A spin-6 Bose gas with collision energies 6, 9, 4, 0, 7, 3, 5: bounds for all particle numbers

N bosons of spin f = 6 share one spatial mode, so each has 13 states. With n_F the number of pairs of total spin F = 0, 2, 4, 6, 8, 10, 12,
H = 6 n₀ + 9 n₂ + 4 n₄ + 7 n₈ + 3 n₁₀ + 5 n₁₂.
Bound the ground-state energy E_N for every N, and the energy per pair e = lim 2E_N/N².

Bounds are rounded outwards (lower ones down, upper ones up), and the certificate's constant and x_F terms down. Pair fractions are rounded to sum to 1.

The energy per pair is linear in the fractions x_F of pairs with each F, and any condensate bounds it from above. In one Zeeman state the x_F are squared Clebsch–Gordan coefficients, and the energies are about 5 for |6⟩, 4.043 for |5⟩, 5.173 for |4⟩, 3.661 for |3⟩, 4.025 for |2⟩, 4.811 for |1⟩ and 4.731 for |0⟩. The lowest has x = (0, 0, 0, 84/323, 24/133, 1485/7429, 1100/3059). Among all superpositions of two Zeeman states, the following have the two lowest interior minima. The state √p |5⟩ + √(1 − p) |0⟩ has at most (93/23) p² + 4.7309 (1 − p)² + 3.7022 p(1 − p), which is at most 3.096 at p = 0.568. The state √p |3⟩ + √(1 − p) |−3⟩ has at most 3.6609 p² + 3.6609 (1 − p)² + 6.1280 p(1 − p), which is at most 3.363 at p = 1/2. Varying all 13 amplitudes gives e ≤ 2.452, with x ≈ (0.0769, 0, 0, 0.3746, 0, 0.3760, 0.1725).

For k = 1, …, 12, the rank-k multipole's square, N + 2 Σ R_k(F) n_F with the 6j symbol R_k(F) = 13{6 6 F; 6 6 k}, isn't negative. So G_k = Σ R_k(F) x_F ≥ −1/(N − 1), which tends to 0. Minimizing over the x_F under such conditions bounds e from below. Start from e ≥ 0 at x₆ = 1, and each time impose the violated one that gains most. Only the closest runners-up are named, and bounds come from the unrounded minima.
1. G₁ = (−42 x₀ − 39 x₂ − 32 x₄ − 21 x₆ − 6 x₈ + 13 x₁₀ + 36 x₁₂)/42 is −0.5 there. Imposing G₁ ≥ 0 gives e ≥ 1.842, at x₆ = 12/19 and x₁₂ = 7/19. In its place, G₈ (which was −0.33) would give 1.493, G₄ (which was −0.27) would give 1.265 and G₅ (which was −0.17) would give 1.021.
2. G₄ = (47124 x₀ + 17136 x₂ − 17297 x₄ − 12600 x₆ + 16542 x₈ − 1584 x₁₀ + 9801 x₁₂)/47124 is −0.0922 there. Imposing G₄ ≥ 0 gives e ≥ 2.343, at x₀ ≈ 0.064, x₆ ≈ 0.544 and x₁₂ ≈ 0.392. In its place, G₈ (which was −0.21) would give 2.095, G₅ (which was −0.075) would give 1.845 and G₇ (which was −0.044) would give 1.844.
3. G₅ = (−5236 x₀ − 578 x₂ + 2320 x₄ − 903 x₆ − 930 x₈ + 1749 x₁₀ + 484 x₁₂)/5236 is −0.122 there. Imposing G₅ ≥ 0 gives e ≥ 2.451, at x₀ ≈ 0.077, x₆ ≈ 0.375, x₁₀ ≈ 0.376 and x₁₂ ≈ 0.172. In its place, G₇ (which was −0.10) would give 2.451.
All 12 now hold. As Σ x_F = 1,
6 x₀ + 9 x₂ + 4 x₄ + 7 x₈ + 3 x₁₀ + 5 x₁₂ ≥ 2.4517 + 1.448 G₁ + 5.887 G₄ + 0.8914 G₅ + 5.8505 x₂ + 4.4174 x₄ + 2.8469 x₈,
so for every N, 2.4517 N(N − 1) − 8.2264 N ≤ 2E_N ≤ 2.452 N(N − 1). This certificate is rounded.

Before rounding, the two sides agree within 10⁻⁵, so no condensate beats the best one found by more than that, while the mean over all pair states is 394/91. Unrounded, the best condensate has, for k ≤ 8, G₁ ≈ 0, G₂ ≈ 0, G₃ ≈ 0, G₄ ≈ 0, G₅ ≈ 0, G₆ ≈ 0.37, G₇ ≈ 0, G₈ ≈ 0.

At finite N, the bounds on E_N are:
N | ≥ (same certificate) | ≥ (linear program at this N) | ≤ (diagonalization) | ≤ (condensate)
4 | −1.8 | 3.6 | 9.1 | 14.8
5 | 3.9 | 9.2 | 17.9 | 24.6
6 | 12.0 | 16.6 | 27.0 | 36.8
8 | 35.7 | 39.4 | 58.3 | 68.7
9 | 51.2 | 55.3 | 76.3 | 88.3